A donor in a parabolic dot

The confinement has ω_x = 0.1, ω_y = 0.25 and ω_z = 1. In effective atomic units and without spin, H = ½p² + 0.005x² + 0.03125y² + ½z² − 1/r. Enclose E, the lowest level with even parity under x → −x, odd parity under y → −y and odd parity under z → −z, in the 3D continuum.

Bounds, including intermediate ones, are rounded outwards (lower ones down, upper ones up). Gaps and percentages come from the printed numbers.

Expanded, H = H₀ − 1/r with H₀ = ½p² + 0.005x² + 0.03125y² + ½z². Its normal modes have Ω = 0.1 along x; Ω = 0.25 along y, with one quantum of 0.25 for the odd parity; Ω = 1 along z, with one quantum of 1 for the odd parity. So its spectrum in the sector starts at E₀ = 1.925.

Dropping the harmonic terms leaves the Coulomb level n = 3, so E ≥ −1/18. Giving 0.11p² to the attraction puts its level n = 3 at −(1/18)/0.22. Then H₀ − 0.11p² starts at 1.925·√0.78 ≥ 1.7001. Together, E ≥ 1.4475. From above, the trial function r² e^(−λr) with nℓ, abs(m) = 3d, 1 has ⟨H⟩ = 0.5λ² − (1/3)λ + 3.1975/λ², and λ = 1.7 gives E ≤ 1.9848.

To prove E ≥ ε, show that H − ε has no negative eigenvalue. For a share t of the kinetic energy, write H − ε = [t(p² + λ²)/2 − 1/r] + W. The bracket is diagonal in the Sturmians, which are Coulomb functions with the common exponent λ and ⟨1/r⟩ = 1. Its entries are tλn − 1, with n = radial nodes + ℓ + 1, so only the first few are negative. If W ≥ 0, then W ≥ WP(PWP)⁻¹PW for any projector P (Aronszajn), and with P on a few Sturmians that leaves a finite matrix. For one function φ, with w = ⟨s, Wφ⟩ on each Sturmian s, the determinant changes sign, so that one negative eigenvalue is lifted, if ⟨φ, Wφ⟩ + Σw²/(tλn − 1) < 0. Sturmians left out of a table have w = 0.

Take t = 0.162, λ = 1.8 and ε = 1.496. Then H₀ − 0.081p² starts at 1.925·√0.838 ≥ 1.7621. That is at least ε + tλ²/2 = 1.75844, so W ≥ 0. For the single Sturmian φ with nℓ, abs(m) = 3d, 1,
  Wφ = [4.5252/r − 3.116 + 0.005x² + 0.03125y² + ½z²]φ.
The table has each operator's element between s and φ at λ = 1. By scaling, w is their sum with the weights −3.116/1.8 ≈ −1.73111, 0.005/1.8³ ≈ 8.57339e-4, 0.03125/1.8³ ≈ 0.00535837 and 0.5/1.8³ ≈ 0.0857339, plus 4.5252 for s = φ.
s (nℓ, abs(m)) | overlap | x² | y² | z² | w | tλn − 1 | w²/(tλn − 1)
3d, 1 | 3 | 6 | 18 | 18 | 0.97667 | −0.1252 | −7.6189
4d, 1 | −√6/2 | −3√6 | −9√6 | −9√6 | 0.10570 | 0.1664 | 0.067142
5d, 1 | 0 | 6√21/7 | 18√21/7 | 18√21/7 | 1.0768 | 0.458 | 2.5317
5g, 3 | 0 | 15√2/2 | −15√2/2 | 0 | −0.047741 | 0.458 | 0.00498
5g, 1 | 0 | −15√14/14 | −45√14/14 | 30√14/7 | 1.3069 | 0.458 | 3.7292
6d, 1 | 0 | −3√14/14 | −9√14/14 | −9√14/14 | −0.21980 | 0.7496 | 0.064450
6g, 3 | 0 | −3√5/2 | 3√5/2 | 0 | 0.015097 | 0.7496 | 3.04e-4
6g, 1 | 0 | 3√35/14 | 9√35/14 | −6√35/7 | −0.41328 | 0.7496 | 0.22786
The last column and ⟨φ, Wφ⟩ = 0.97667 add up to −0.017 < 0. That lifts the bracket's only negative entry, so E ≥ 1.496.

Now P takes all Sturmians with n ≤ N. The upper bound is Rayleigh–Ritz's in the same shells, with its own λ, and both are checked in interval arithmetic.
N | functions | λ | t | lower | upper | gap/binding | seconds, given λ
3 | 1 | 1.9 | 0.151 | 1.501 | 1.99 | 1.3 | 0.01
4 | 2 | 2.5 | 0.102 | 1.500 | 1.89 | 1.0 | 0.01
5 | 5 | 2 | 0.132 | 1.529 | 1.66 | 0.35 | 0.01
7 | 14 | 2.5 | 0.094 | 1.538 | 1.580 | 0.11 | 0.01
9 | 30 | 2.5 | 0.092 | 1.5465 | 1.5582 | 0.031 | 0.01
12 | 70 | 2.5 | 0.0915 | 1.54867 | 1.5512 | 0.0067 | 0.04
16 | 168 | 2.5 | 0.09137 | 1.549371 | 1.54955 | 4.8e-4 | 0.2
22 | 440 | 3 | 0.06853 | 1.5494460 | 1.5494499 | 1.0e-5 | 2
λ and t are only roughly tuned in each row, so a row can do worse than an earlier bound. The binding energy obeys 0.3755501 ≤ E₀ − E ≤ 0.3755540, and relative gaps use its lower end. The earlier lower bounds fall short of the best upper one by 427% (free atom), 27% (shared kinetic energy) and 14% (one-function projection). For a host like GaN (mass 0.22, permittivity 9.5) the energy unit is 66.3 meV, so this level lies about 24.9 meV below E₀.

Keeping only the lowest angular momenta, at N = 16 and the same λ, with t searched afresh:
max ℓ | its weight in ψ at N = 22 (uncertified) | lower | upper
2 | 0.7272 | 1.509 | 1.86
4 | 0.2148 | 1.538 | 1.631
6 | 0.0465 | 1.5456 | 1.573
8 | 0.0092 | 1.5479 | 1.5555
10 | 0.0018 | 1.54894 | 1.5510

The best Ritz function's moments (uncertified), with the first trial's in brackets, are ⟨1/r⟩ ≈ 0.413 (0.567), ⟨x²⟩ ≈ 2.30 (0.692), ⟨y²⟩ ≈ 4.54 (2.08) and ⟨z²⟩ ≈ 1.45 (2.08).

Varying a factor on the confining frequencies:
factor | E₀ | binding at least | at most
0.3 | 0.5775 | 0.22218 | 0.22219
0.7 | 1.3475 | 0.32022 | 0.32023
1 | 1.925 | 0.37555 | 0.37556
1.4 | 2.695 | 0.43754 | 0.43757

The sector's lowest level of H + gz² is concave in g, and its slope is the mean ⟨z²⟩. So the chords between lower bounds at ±g and E ≤ 1.5494499 enclose that mean.
g | lower at g | lower at −g | mean ≥ | ≤
0.002 | 1.5523414 | 1.5465415 | 1.4457 | 1.4542
0.0001 | 1.5495909 | 1.5493011 | 1.410 | 1.488
0.00002 | 1.5494750 | 1.5494170 | 1.25 | 1.65